The fourth electron miniband of a nonpolar ZnO/MgZnO superlattice with ten layers in 16 nm

At zero in-plane momentum, an electron's envelope u(z) has H = −(d/dz) p (d/dz) + V, with p = (38.1/m) meV nm² for a relative mass m. These model layers repeat without end:

layer | material | d (nm) | V (meV) | m
1 | Mg0.3Zn0.7O | 0.5 | 420 | 0.3
2 | ZnO | 2.5 | 0 | 0.24
3 | Mg0.3Zn0.7O | 0.8 | 420 | 0.3
4 | ZnO | 2.5 | 0 | 0.24
5 | Mg0.3Zn0.7O | 1 | 420 | 0.3
6 | ZnO | 2.5 | 0 | 0.24
7 | Mg0.3Zn0.7O | 0.5 | 420 | 0.3
8 | ZnO | 2 | 0 | 0.24
9 | Mg0.3Zn0.7O | 1.2 | 420 | 0.3
10 | ZnO | 2.5 | 0 | 0.24

Enclose miniband 4 for all Bloch vectors, in meV.

All bounds are rounded outwards (lower ones down, upper ones up). Widths, gaps and percentages come from the printed bounds.

A free (Neumann) cut lets u jump, so it can only lower the levels. A hard (Dirichlet) one forces u = 0, and can only raise them. Neither leaves any dependence on the Bloch vector. Cutting all ten interfaces leaves boxes with levels V + p(jπ/d)², from j = 0 if free and j = 1 if hard. Here p ≈ 127, 159, 127, 159, 127, 159, 127, 159, 127, 159 and pπ²/d² ≈ 5014, 251, 1958, 251, 1253, 251, 5014, 392, 870, 251. Rounded outwards, the free levels start 0, 0, 0, 0, 0 and the hard ones 251, 251, 251, 251, 392.

Cutting through the middles of layers 1, 3, 5, 7 and 9 leaves five wells.

between layers | lowest free levels ≥ | lowest hard levels ≤
1 and 3 | 63.9, 305.0 | 151.6, 610.3
3 and 5 | 76.6, 316.4 | 134.2, 540.8
5 and 7 | 67.3, 309.6 | 145.4, 584.8
7 and 9 | 88.8 | 194.8
9 and 1 | 69.7, 313.5 | 140.7, 564.8

Sorted, these put miniband 4 in [76.6, 151.6] and miniband 5 above 88.8, which doesn't separate them.

Each level is certified by a count. A layer's solution with end values u and w gives ⟨H − E⟩ = a(u² + w²) − 2buw, where q = √(|E − V|/p), a = pq cot qd and b = pq/sin qd (hyperbolic if E < V). Adding these forms gives an exact Schur complement, a cyclic matrix in which neighbouring interfaces couple by −b (the last by +b if u is antiperiodic). So the levels below E number Σ ⌊qd/π⌋, over layers with E > V, plus that matrix's negative pivots (Wittrick–Williams).

By Floquet theory the bottom of miniband 4 is the fourth antiperiodic level. At E = 128.4, with p and q unrounded in the later columns:

layer | E − V | q | qd | a | b
1 | −291.6 | 1.5153 | 0.758 | 300.84 | 231.23
2 | 128.4 | 0.8993 | 2.248 | −114.88 | 183.25
3 | −291.6 | 1.5153 | 1.212 | 229.82 | 125.64
4 | 128.4 | 0.8993 | 2.248 | −114.88 | 183.25
5 | −291.6 | 1.5153 | 1.515 | 211.97 | 88.87
6 | 128.4 | 0.8993 | 2.248 | −114.88 | 183.25
7 | −291.6 | 1.5153 | 0.758 | 300.84 | 231.23
8 | 128.4 | 0.8993 | 1.799 | −33.11 | 146.56
9 | −291.6 | 1.5153 | 1.818 | 202.85 | 64.15
10 | 128.4 | 0.8993 | 2.248 | −114.88 | 183.25

From the interface before layer 1, the diagonal is 185.96, 185.96, 114.94, 114.94, 97.09, 97.09, 185.96, 267.73, 169.74, 87.97 and the corner entry 183.25. These rounded entries have pivots 186, −102, 446, 79.5, −325, 121, −90.7, 857, 145, 0.64, of the same signs as the exact ones, so the count is 0 + 3 = 3 and the bottom is above 128.4.

The top of miniband 4 is the fourth periodic level. At E = 134.8:

layer | E − V | q | qd | a | b
1 | −285.2 | 1.4986 | 0.749 | 299.844 | 231.703
2 | 134.8 | 0.9215 | 2.304 | −131.684 | 196.825
3 | −285.2 | 1.4986 | 1.199 | 228.389 | 126.257
4 | 134.8 | 0.9215 | 2.304 | −131.684 | 196.825
5 | −285.2 | 1.4986 | 1.499 | 210.321 | 89.523
6 | 134.8 | 0.9215 | 2.304 | −131.684 | 196.825
7 | −285.2 | 1.4986 | 0.749 | 299.844 | 231.703
8 | 134.8 | 0.9215 | 1.843 | −40.828 | 151.876
9 | −285.2 | 1.4986 | 1.798 | 201.047 | 64.804
10 | 134.8 | 0.9215 | 2.304 | −131.684 | 196.825

From the interface before layer 1, the diagonal is 168.160, 168.160, 96.705, 96.705, 78.637, 78.637, 168.160, 259.016, 160.219, 69.363 and the corner entry −196.825. These rounded entries have pivots 168, −151, 353, 51.6, −673, 90.6, −260, 466, 111, −0.63, of the same signs as the exact ones, so the count is 0 + 4 = 4 and the top is below 134.8.

Bisecting on the same count gives the levels for each choice of cut:

cut at | bottom ≥ | top ≤ | excess over the last row's width | time
every interface | 0 | 251 | 3872% | –
every barrier | 76.6 | 151.6 | 1087% | 0.7 s
middle of layer 1 only | 108.9 | 137.8 | 357% | 0.2 s on average
middle of layer 2 only | 124.9 | 154.8 | 373% | –
middle of layer 3 only | 116.5 | 137.8 | 237% | –
middle of layer 4 only | 106.7 | 154.1 | 650% | –
middle of layer 5 only | 128.28 | 136.68 | 33% | –
middle of layer 6 only | 113.3 | 138.5 | 299% | –
middle of layer 7 only | 104.6 | 139.3 | 449% | –
middle of layer 8 only | 123.9 | 134.8 | 72% | –
middle of layer 9 only | 127.9 | 138.9 | 74% | –
middle of layer 10 only | 105.1 | 153.0 | 658% | –
no cut | 128.44 | 134.76 | – | 0.1 s

The free cut in layer 7 loses about 24 at the bottom. Adding γu² just after it and subtracting γu² just before it changes nothing in the uncut crystal, but makes the bound 126.91 at γ = 220, 128.44 at γ = 440 and 127.77 at γ = 890 meV nm. These γ are chosen from the uncut crystal's edge state, as about half, once and twice its p(du/dz)/u ≈ 445 there.

With no cut, the bottom is also at most 128.45 and the top at least 134.75, so the width lies in [6.30, 6.32]. Miniband 3 ends in [104.03, 104.04], so the gap below lies in [24.40, 24.42]. Miniband 5 starts in [155.01, 155.02], so the gap above lies in [20.25, 20.27].